Certified correlations of the spin-(3/2, ½, ½) Heisenberg bond-alternating diamond chain

Each cell n ∈ ℤ has spins aₙ, bₙ and cₙ of lengths 3/2, ½ and ½ (ħ = 1), and

H = Σₙ [aₙ·bₙ + aₙ·cₙ + 1.5 (bₙ·aₙ₊₁ + cₙ·aₙ₊₁) + 0.5 bₙ·cₙ].

Bound the mean of O = aₙ·aₙ₊₁, averaged over n, in every ground state, and then other correlations.

Bounds, including those on probabilities, are rounded outwards (lower ones down, upper ones up). Widths and probabilities come from the printed bounds.

The spectrum of O runs from −3.75 to 2.25. A matrix-product state of bond dimension χ = 48 has energy at most U = −4.7563 per cell. A ground state of H is a trial state for H + tΣₙO, so if that operator's energy is at least L(t), then t⟨O⟩ ≥ L(t) − U.

For t = 0.25, that operator is the sum of the translates of

K = a₁·b₁ + a₁·c₁ + 1.5 b₁·a₂ + 1.5 c₁·a₂ + 0.5 b₁·c₁ + 0.25 a₁·a₂.

The lowest sectors of K begin at −3.0625 for total spin 0, −3.942 for 1 and −4.3714 for 2. So ⟨O⟩ ≥ (−4.372 + 4.7563)/0.25 ≥ 1.537.

Averaged over translations, any state's density matrix on the consecutive sites a₁, b₁, c₁, a₂, b₂, c₂, a₃, b₃, c₃ (written a₁…c₃) has equal marginals on its first and last six spins. Minimizing the energy over all such matrices, at round values of t picked with hindsight from the optimization below, gives:

t | L(t) | ⟨O⟩
−2 | −9.100 | ≤ 2.172
−1 | −6.908 | ≤ 2.152
−0.5 | −5.835 | ≤ 2.158
0.2 | −4.4049 | ≥ 1.757
0.5 | −4.013 | ≥ 1.486
1 | −4.534 | ≥ 0.222

With t optimized for each side, and shown rounded, the interval closes as follows. Each row rests on separate certificates, which are not printed. At infinite t, H drops out, which leaves a bound on O alone, such as an end of its spectrum. Widths are fractions of the operator's spectral range.

best cluster tried of each length, by L(0) | L(0) | best t (lower, upper) | ⟨O⟩ | width | time
a₁…a₂ | −4.922 | 0.3889, −∞ | 1.768 to 2.25 | 8.0% | 0.1 s
c₁…a₃ | −4.921 | 0.3889, −∞ | 1.768 to 2.25 | 8.0% | 0.1 s
b₁…a₃ | −4.918 | 0.3889, −∞ | 1.768 to 2.25 | 8.0% | 0.2 s
a₁…a₃ | −4.818 | 0.397, −1.16 | 1.791 to 2.177 | 6.4% | 0.6 s
a₁…b₃ | −4.809 | 0.3728, −0.97 | 1.796 to 2.168 | 6.2% | 1 s
a₁…c₃ | −4.799 | 0.346, −0.76 | 1.803 to 2.149 | 5.8% | 4 s

Without any U, a₁…c₃ allows −3.001 to 2.25; with U = −3.62499 (χ = 1), −0.702 to 2.25; with U = −4.441 (χ = 2), 1.028 to 2.25; with U = −4.737 (χ = 4), 1.751 to 2.171.

The same method bounds other means. The last two columns, from the density matrix that gives L(0) and from the trial state, are uncertified.

operator | spectral range | proved on a₁…c₃ | width | at L(0) | trial state
aₙ·bₙ | 2 | −1.006 to −0.697 | 15% | −0.864 | −0.846
bₙ·aₙ₊₁ | 2 | −1.161 to −0.937 | 11% | −1.065 | −1.063
bₙ·cₙ | 1 | 0.2402 to 0.25 | 0.98% | 0.2500 | 0.2500
cₙ·bₙ₊₁ | 1 | 0.163 to 0.237 | 7.4% | 0.210 | 0.194
aₙ·aₙ₊₁ | 6 | 1.803 to 2.149 | 5.8% | 2.008 | 1.906
aₙ·bₙ₊₁ | 2 | −0.776 to −0.401 | 19% | −0.620 | −0.497
cₙ·aₙ₊₂ | 2 | −0.776 to −0.438 | 17% | −0.620 | −0.538
cₙ·bₙ₊₂ | 1 | 0.065 to 0.237 | 17% | 0.210 | 0.136
aₙ·aₙ₊₂ | 6 | 1.336 to 2.149 | 14% | 2.008 | 1.529

These averages over n have consequences. The spins aₙ and bₙ add up to 1 with mean probability 72.3 to 87.8%. The spins bₙ and aₙ₊₁ are entangled for at least some n, as −0.937 < −0.75, the limit for separable states. The term 0.5 bₙ·cₙ has a positive mean energy, at least 0.120.